Three gravitating masses, 1, 1 and 2

In the 3D continuum (ħ = 1), three particles with masses 1, 1 and 2 have
H = p₁²/2 + p₂²/2 + p₃²/4 − 1/r₁₂ − 2/r₁₃ − 2/r₂₃.
E is the bottom of the spectrum at zero total momentum, with no exchange symmetry imposed.

Final and intermediate bounds are rounded outwards (lower ones down, upper ones up), with their coefficients rounded in the safe direction and the minima after the result to the nearest. Gaps come from the printed bounds.

1. Pairs. If the momentum k is conjugate to a separation r, then ak² − g/r is a hydrogen atom, so at least −g²/(4a). A sum of such terms is at least the sum of their minima. If each particle splits its kinetic energy equally among its pairs, they get a = 1/2, 3/8, 3/8, and E ≥ −(1/(1/2) + 2·4/(3/8))/4 = −35/6 ≥ −5.834.

2. Pairs at zero total momentum. Each of these momenta is conjugate to its pair's separation, and is squared using p₁ + p₂ + p₃ = 0:
k₁₂ = p₁/2 − p₂/2, k₁₂² = p₁²/2 + p₂²/2 − p₃²/4
k₁₃ = 0.72p₁ − 0.28p₃, k₁₃² = 0.72p₁² − 0.2016p₂² + 0.28p₃²
k₂₃ = 0.72p₂ − 0.28p₃, k₂₃² = −0.2016p₁² + 0.72p₂² + 0.28p₃²
The kinetic energy is at least 0.367k₁₂² + 0.61k₁₃² + 0.61k₂₃², term by term:
p₁²: (1/2)·0.367 + 0.72·0.61 − 0.2016·0.61 ≤ 1/2
p₂²: (1/2)·0.367 − 0.2016·0.61 + 0.72·0.61 ≤ 1/2
p₃²: −(1/4)·0.367 + 0.28·0.61 + 0.28·0.61 ≤ 1/4
So E ≥ −(1/0.367 + 2·4/0.61)/4 ≥ −3.960.

3. Local energy. The positive ψ = exp(−r₁₂/2 − 4r₁₃/3 − 4r₂₃/3) cancels every 1/r, and by Barta's inequality E is at least the least value of
Hψ/ψ = −1/4 − 4/3 − 4/3 − (2/3)·cos θ₁ − (2/3)·cos θ₂ − (8/9)·cos θ₃,
where θᵢ is the triangle's angle at i. With unit vectors eᵢ along the opposite sides, taken round the triangle, Σ wᵢ cos θᵢ = w₁w₂w₃(Σ 1/wᵢ² − |Σ eᵢ/wᵢ|²)/2. Dropping the square leaves ((8/9)·(2/3)/(2/3) + (8/9)·(2/3)/(2/3) + (2/3)·(2/3)/(8/9))/2 = 41/36. So E ≥ −4.056.

4. A trial state. Any state's mean energy bounds E from above. Put r₁₂ = x + y, r₁₃ = x + z, r₂₃ = y + z, with volume r₁₂r₁₃r₂₃ dx dy dz. For the weight exp(−αx − βy − γz), let Π = αβγ. In units of 1/Π³, the overlap (the integral of 1) is 2(α + β + γ)(αβ + αγ + βγ) − 4Π, and the integral of 1/r₁₂ is 2α²β² + (α + β + γ)Π. By parts, ψ = e^(−F) has ⟨p²⟩ = ⟨∇²F⟩/2. Take ψ = exp(−r₁₂ − 5r₁₃/2 − 5r₂₃/2).
ψ² has (α, β, γ) = (7, 7, 10), Π = 490 and overlap 2·24·189 − 4·490 = 7112. 1/r₁₂ gives 2·49² + 11760 = 16562, 1/r₁₃ gives 2·70² + 11760 = 21560 and 1/r₂₃ gives 2·70² + 11760 = 21560.
Then p₁² gives 16562 + (5/2)·21560 = 70462, p₂² gives 16562 + (5/2)·21560 = 70462 and p₃² gives (5/2)·21560 + (5/2)·21560 = 107800. The kinetic energy is (1/2)·70462 + (1/2)·70462 + (1/4)·107800 = 97412 and the net attraction is 16562 + 2·21560 + 2·21560 = 102802.
Multiplying the exponents by λ gives ⟨H⟩ ≤ 13.697λ² − 14.454λ. At λ ≈ 0.5276, E ≤ −14.454²/(4·13.697) ≤ −3.813.

Result: −3.960 ≤ E ≤ −3.813. Relative to the trial state's total binding, 3.813, the gaps are 53.0% (equal shares), 3.9% (tuned shares) and 6.4% (local energy). A large basis gives −3.816 (uncertified), 0.144 above the lower bound and 0.003 below the upper.

In the trial state at λ = 0.5276, ⟨p₁²⟩ ≈ 2.7579, ⟨p₂²⟩ ≈ 2.7579 and ⟨p₃²⟩ ≈ 4.2193. The pair terms of step 2 then average:
12: 0.367·1.7031 − 1.2286 ≈ −0.604, against the minimum −0.681
13: 0.61·2.6111 − 2·1.5994 ≈ −1.606, against the minimum −1.639
23: 0.61·2.6111 − 2·1.5994 ≈ −1.606, against the minimum −1.639

Second case. Three particles with masses 1, 1 and 2 have
H = p₁²/2 + p₂²/2 + p₃²/4 − 1/r₁₂ − 1/r₁₃ − 1/r₂₃.

1. Pairs. If each particle splits its kinetic energy equally among its pairs, they get a = 1/2, 3/8, 3/8, and E ≥ −(1/(1/2) + 2/(3/8))/4 = −11/6 ≥ −1.834.

2. Pairs at zero total momentum.
k₁₂ = p₁/2 − p₂/2, k₁₂² = p₁²/2 + p₂²/2 − p₃²/4
k₁₃ = 5p₁/8 − 3p₃/8, k₁₃² = 5p₁²/8 − 15p₂²/64 + 3p₃²/8
k₂₃ = 5p₂/8 − 3p₃/8, k₂₃² = −15p₁²/64 + 5p₂²/8 + 3p₃²/8
The kinetic energy is at least 71k₁₂²/121 + 64k₁₃²/121 + 64k₂₃²/121, term by term:
p₁²: (1/2)(71/121) + (5/8)(64/121) − (15/64)(64/121) = 1/2
p₂²: (1/2)(71/121) − (15/64)(64/121) + (5/8)(64/121) = 1/2
p₃²: −(1/4)(71/121) + (3/8)(64/121) + (3/8)(64/121) = 1/4
So E ≥ −(1/(71/121) + 2/(64/121))/4 ≥ −1.372.

3. Local energy. The positive ψ = exp(−r₁₂/2 − 2r₁₃/3 − 2r₂₃/3) cancels every 1/r, and by Barta's inequality E is at least the least value of
Hψ/ψ = −1/4 − 1/3 − 1/3 − (1/3)·cos θ₁ − (1/3)·cos θ₂ − (2/9)·cos θ₃,
where θᵢ is the triangle's angle at i. Dropping the square leaves ((1/3)·(1/3)/(2/9) + (1/3)·(2/9)/(1/3) + (1/3)·(2/9)/(1/3))/2 = 17/36. So E ≥ −1.389.

4. A trial state. Take ψ = exp(−r₁₂ − 3r₁₃/2 − 3r₂₃/2).
ψ² has (α, β, γ) = (5, 5, 6), Π = 150 and overlap 2·16·85 − 4·150 = 2120. 1/r₁₂ gives 2·25² + 2400 = 3650, 1/r₁₃ gives 2·30² + 2400 = 4200 and 1/r₂₃ gives 2·30² + 2400 = 4200.
Then p₁² gives 3650 + (3/2)·4200 = 9950, p₂² gives 3650 + (3/2)·4200 = 9950 and p₃² gives (3/2)·4200 + (3/2)·4200 = 12600. The kinetic energy is (1/2)·9950 + (1/2)·9950 + (1/4)·12600 = 13100 and the net attraction is 3650 + 4200 + 4200 = 12050.
Multiplying the exponents by λ gives ⟨H⟩ ≤ 6.1793λ² − 5.6839λ. At λ ≈ 0.4599, E ≤ −5.6839²/(4·6.1793) ≤ −1.307.

Result: −1.372 ≤ E ≤ −1.307. Relative to the trial state's total binding, 1.307, the gaps are 40.3% (equal shares), 5.0% (tuned shares) and 6.3% (local energy). A large basis gives −1.308 (uncertified).

In the trial state at λ = 0.4599, ⟨p₁²⟩ ≈ 0.99269, ⟨p₂²⟩ ≈ 0.99269 and ⟨p₃²⟩ ≈ 1.2571. The pair terms of step 2 then average:
12: (71/121)·0.67842 − 0.79181 ≈ −0.394, against the minimum −0.426
13: (64/121)·0.85918 − 0.91112 ≈ −0.457, against the minimum −0.473
23: (64/121)·0.85918 − 0.91112 ≈ −0.457, against the minimum −0.473